The curvature of the energy in N for hard-core bosons on a graph of five sites and five bonds

The bonds ⟨ij⟩ are 1–2, 2–3, 2–4, 3–4, 4–5. N bosons, at most one to a site, have H = Σ [V nᵢnⱼ − t(bᵢ†bⱼ + bⱼ†bᵢ)]. With E(N) the lowest eigenvalue, is G = E(N + 1) + E(N − 1) − 2E(N) positive?
  (a) N = 2; t = 1; V = 1
  (b) N = 2; t = 1 on 2–4, 2 on 1–2, 4–5 and 3 elsewhere; V = 4 on 1–2, 4–5 and −1 elsewhere

Bounds are rounded outwards (lower ones down, upper ones up). Percentages come from the rounded numbers as printed.

(a) Take N = 1. No off-diagonal element is positive, so by Perron–Frobenius some ground state is nonnegative and has every symmetry. Up to the site permutation (1 5)(2 4), the amplitudes (with their weights) are ψ₁ on 10000 (2), ψ₂ on 01000 (2), ψ₃ on 00100 (1). The weight w counts the configurations that share an amplitude. H is symmetric for the squared norm Σ wψ², and ⟨H⟩ = Σ wψ(Hψ)/Σ wψ². On the amplitudes, H acts as
  (Hψ)₁ = −ψ₂
  (Hψ)₂ = −ψ₁ − ψ₂ − ψ₃
  (Hψ)₃ = −2ψ₂
For any positive ψ, the lowest level is a weighted average of the entry-by-entry ratios Hψ/ψ, as the overlap of ψ with that nonnegative ground state shows. So the least ratio is a lower bound (Barta), while ⟨H⟩ is an upper bound. ψ = (10, 23, 20) gives Hψ = (−23, −53, −46), with ratios of about −2.3, −2.30, −2.3. The least gives E(1) ≥ −53/23 ≥ −2.3044, and ⟨H⟩ = (−460 − 2438 − 920)/(200 + 1058 + 400) = −1909/829 ≤ −2.3027.

Take N = 2. The amplitudes (with their weights) are ψ₁ on 11000 (2), ψ₂ on 10100 (2), ψ₃ on 10010 (2), ψ₄ on 10001 (1), ψ₅ on 01100 (2), ψ₆ on 01010 (1). Now
  (Hψ)₁ = ψ₁ − ψ₂ − ψ₃
  (Hψ)₂ = −ψ₁ − ψ₃ − ψ₅
  (Hψ)₃ = −ψ₁ − ψ₂ − ψ₄ − ψ₆
  (Hψ)₄ = −2ψ₃
  (Hψ)₅ = −ψ₂ − ψ₆
  (Hψ)₆ = −2ψ₃ − 2ψ₅ + ψ₆
ψ = (14, 22, 30, 22, 17, 25) gives Hψ = (−38, −61, −83, −60, −47, −69), with ratios of about −2.71, −2.77, −2.77, −2.73, −2.76, −2.76. The least gives E(2) ≥ −61/22 ≥ −2.7728, and ⟨H⟩ = (−1064 − 2684 − 4980 − 1320 − 1598 − 1725)/(392 + 968 + 1800 + 484 + 578 + 625) ≤ −2.7586.

Take N = 3. The amplitudes (with their weights) are ψ₁ on 11100 (2), ψ₂ on 11010 (2), ψ₃ on 11001 (2), ψ₄ on 10110 (2), ψ₅ on 10101 (1), ψ₆ on 01110 (1). Now
  (Hψ)₁ = 2ψ₁ − ψ₂ − ψ₄
  (Hψ)₂ = −ψ₁ + 2ψ₂ − ψ₃ − ψ₄
  (Hψ)₃ = −ψ₂ − ψ₅
  (Hψ)₄ = −ψ₁ − ψ₂ + ψ₄ − ψ₅ − ψ₆
  (Hψ)₅ = −2ψ₃ − 2ψ₄
  (Hψ)₆ = −2ψ₄ + 3ψ₆
ψ = (8, 13, 23, 21, 39, 8) gives Hψ = (−18, −26, −52, −47, −88, −18), with ratios of about −2.25, −2, −2.26, −2.24, −2.26, −2.25. The least gives E(3) ≥ −52/23 ≥ −2.2609, and ⟨H⟩ = (−288 − 676 − 2392 − 1974 − 3432 − 144)/(128 + 338 + 1058 + 882 + 1521 + 64) = −8906/3991 ≤ −2.2315.

Hence G ≥ −2.2609 − 2.3044 − 2·(−2.7586) = 0.9519 and G ≤ −2.2315 − 2.3027 − 2·(−2.7728) = 1.0114, a range of 6.1% of the uncertified numerical value 0.982. So G > 0, and at any chemical potential μ strictly between −0.4542 and 0.4977, E − μN is lower at N = 2 than at 1 or 3.

(b) Take N = 1. Up to the site permutation (1 5)(2 4), the amplitudes (with their weights) are ψ₁ on 10000 (2), ψ₂ on 01000 (2), ψ₃ on 00100 (1). Now
  (Hψ)₁ = −2ψ₂
  (Hψ)₂ = −2ψ₁ − ψ₂ − 3ψ₃
  (Hψ)₃ = −6ψ₂
ψ = (5, 13, 15) gives Hψ = (−26, −68, −78), with ratios of about −5.2, −5.23, −5.2. The least gives E(1) ≥ −68/13 ≥ −5.2308, and ⟨H⟩ = (−260 − 1768 − 1170)/(50 + 338 + 225) = −3198/613 ≤ −5.2169.

Take N = 2. The amplitudes (with their weights) are ψ₁ on 11000 (2), ψ₂ on 10100 (2), ψ₃ on 10010 (2), ψ₄ on 10001 (1), ψ₅ on 01100 (2), ψ₆ on 01010 (1). Now
  (Hψ)₁ = 4ψ₁ − 3ψ₂ − ψ₃
  (Hψ)₂ = −3ψ₁ − 3ψ₃ − 2ψ₅
  (Hψ)₃ = −ψ₁ − 3ψ₂ − 2ψ₄ − 2ψ₆
  (Hψ)₄ = −4ψ₃
  (Hψ)₅ = −2ψ₂ − 2ψ₅ − 3ψ₆
  (Hψ)₆ = −4ψ₃ − 6ψ₅ − ψ₆
ψ = (7, 19, 22, 12, 28, 39) gives Hψ = (−51, −143, −166, −88, −211, −295), with ratios of about −7.29, −7.53, −7.55, −7.33, −7.54, −7.56. The least gives E(2) ≥ −295/39 ≥ −7.5642, and ⟨H⟩ = (−714 − 5434 − 7304 − 1056 − 11816 − 11505)/(98 + 722 + 968 + 144 + 1568 + 1521) ≤ −7.5341.

Take N = 3. The amplitudes (with their weights) are ψ₁ on 11100 (2), ψ₂ on 11010 (2), ψ₃ on 11001 (2), ψ₄ on 10110 (2), ψ₅ on 10101 (1), ψ₆ on 01110 (1). Now
  (Hψ)₁ = 3ψ₁ − 3ψ₂ − ψ₄
  (Hψ)₂ = −3ψ₁ + 3ψ₂ − 2ψ₃ − 3ψ₄
  (Hψ)₃ = −2ψ₂ + 3ψ₃ − 3ψ₅
  (Hψ)₄ = −ψ₁ − 3ψ₂ − ψ₄ − 2ψ₅ − 2ψ₆
  (Hψ)₅ = −6ψ₃ − 4ψ₄
  (Hψ)₆ = −4ψ₄ − 3ψ₆
ψ = (9, 17, 14, 36, 34, 39) gives Hψ = (−60, −112, −94, −242, −228, −261), with ratios of about −6.67, −6.59, −6.71, −6.72, −6.71, −6.69. The least gives E(3) ≥ −121/18 ≥ −6.7223, and ⟨H⟩ = (−1080 − 3808 − 2632 − 17424 − 7752 − 10179)/(162 + 578 + 392 + 2592 + 1156 + 1521) ≤ −6.6981.

Hence G ≥ −6.7223 − 5.2308 − 2·(−7.5341) = 3.1151 and G ≤ −6.6981 − 5.2169 − 2·(−7.5642) = 3.2134, a range of 3.1% of the numerical value 3.154. So G > 0, and at any chemical potential μ strictly between −2.3033 and 0.8118, E − μN is lower at N = 2 than at 1 or 3.